Handy–Bessis bounds for the potential 1/r³ + 6r + 0.5r² (two dimensions, ℓ = 1)

A particle in two dimensions has H = ½p² + V(r), with V = 1/r³ + 6r + 0.5r² and ħ = m = 1. Its angular momentum is ℓ = 1. Bound the lowest level of this sector, E₀.

Bounds, including derived ones, are rounded outwards (lower ones down, upper ones up). Widths and widening factors come from the printed numbers.

The reduced radial function u obeys −0.5u″ + Uu = Eu, with U = r⁻³ + 0.375r⁻² + 6r + 0.5r², and vanishes at the origin faster than any power. The lowest state has no node, so μₜ = ∫rᵗu dr are the moments of a positive measure. For a test function h, (H − E)h = R with
  R = −0.5h″ + (0.5r² + 6r + 0.375r⁻² + r⁻³ − E)h.
At E = E₀, ∫Ru dr = 0. Taking h = rᵗ for any integer t gives
  0.5μₜ₊₂ + 6μₜ₊₁ − Eμₜ − 0.125(2t + 1)(2t − 3)μₜ₋₂ + μₜ₋₃ = 0
With μ₀ = 1, in terms of E, μ₁, μ₋₁, μ₂ and μ₋₂,
  μ₋₃ = E − 6μ₁ − 0.5μ₂ − 0.375μ₋₂
  μ₋₄ = (−384 + 40E − 272μ₁ + 64Eμ₋₁ − 20μ₂ − 15μ₋₂)/64
  μ₃ = 2Eμ₁ − 0.75μ₋₁ − 12μ₂ − 2μ₋₂
  μ₋₅ = (−8320 + 840E − 5712μ₁ − 3072μ₋₁ + 1344Eμ₋₁ − 420μ₂ − 315μ₋₂ + 512Eμ₋₂)/512

Their Hankel matrix must be positive, also when weighted by r. Where that fails, some h has R > 0, which the integral above forbids at E₀. At E = 9.3,
  h = 100000r³ − 450000r² + 660000r − 308000 + 70000r⁻¹ − 7000r⁻² + 400r⁻³ + r⁻⁴
  h″ = 600000r − 900000 + 140000r⁻³ − 42000r⁻⁴ + 4800r⁻⁵ + 20r⁻⁶
  R = 50000r⁵ + 375000r⁴ − 3300000r³ + 7991000r² − 8213500r + 3662150 − 895300r⁻¹ + 612000.5r⁻² − 355464r⁻³ + 88365.7r⁻⁴ − 9250r⁻⁵ + 390.375r⁻⁶ + r⁻⁷
R is positive for r > 0, with minimum 4200 at r ≈ 0.949. As h > 0 too, the local energy E + R/h exceeds E, and E₀ > 9.3 (Barta).
The table has the best bounds found as more moments are used, each with an exactly checked h. Diagonalization guides the search for E. The interval's width is relative to the first excitation energy in this sector, E₁ − E₀ ≈ 4.63.

moments | matrix size | E₀ | width | seconds
r⁻⁴ to r² | 4 | ≥ 7.5 | — | 0.03
r⁻⁵ to r³ | 5 | ≥ 8.0 | — | 0.03
r⁻⁶ to r⁴ | 6 | ≥ 8.3 | — | 0.05
r⁻⁷ to r⁵ | 7 | [9.6, 169.8] | 35 | 0.1
r⁻⁸ to r⁶ | 8 | [9.7, 11.9] | 0.48 | 0.08
r⁻⁹ to r⁷ | 9 | [9.8, 11.1] | 0.28 | 0.08
r⁻¹¹ to r⁹ | 11 | [10.29, 10.52] | 0.050 | 0.1
r⁻¹³ to r¹¹ | 13 | [10.417, 10.50] | 0.018 | 0.2
r⁻¹⁵ to r¹³ | 15 | [10.4353, 10.4443] | 0.0019 | 0.3
r⁻¹⁷ to r¹⁵ | 17 | [10.4373, 10.4402] | 6.3×10⁻⁴ | 0.4
r⁻²¹ to r¹⁹ | 21 | [10.439569, 10.43965] | 1.7×10⁻⁵ | 0.7

With moments from r⁻¹¹ to r⁹: leaving out the matrix weighted by r widens the interval to [9.6, 19.2], by a factor of 42.

Let E* be the lowest level for ℓ = 2. With test functions h,
  R = −0.5h″ + (0.5r² + 6r + 1.875r⁻² + r⁻³ − E)h
  0.5μₜ₊₂ + 6μₜ₊₁ − Eμₜ − 0.125(2t + 3)(2t − 5)μₜ₋₂ + μₜ₋₃ = 0
  μ₋₃ = E − 6μ₁ − 0.5μ₂ − 1.875μ₋₂
  μ₋₄ = (−384 − 56E + 304μ₁ + 64Eμ₋₁ + 28μ₂ + 105μ₋₂)/64
  μ₃ = 2Eμ₁ − 3.75μ₋₁ − 12μ₂ − 2μ₋₂
At E = 11,
  h = 100000r³ − 500000r² + 830000r − 493000 + 140000r⁻¹ − 17000r⁻² + 1000r⁻³ + r⁻⁴
  h″ = 600000r − 1000000 + 280000r⁻³ − 102000r⁻⁴ + 12000r⁻⁵ + 20r⁻⁶
  R = 50000r⁵ + 350000r⁴ − 3685000r³ + 10233500r² − 12130500r + 5917000 − 585250r⁻¹ + 98625.5r⁻² − 381494r⁻³ + 159114r⁻⁴ − 21125r⁻⁵ + 991.875r⁻⁶ + r⁻⁷
R is positive for r > 0, with minimum 2700 at r ≈ 2.04. Also h > 0, so E* > 11.
Moments from r⁻²¹ to r¹⁹ put E* in [11.922672, 11.92276], and E* − E₀ in [1.483022, 1.483191].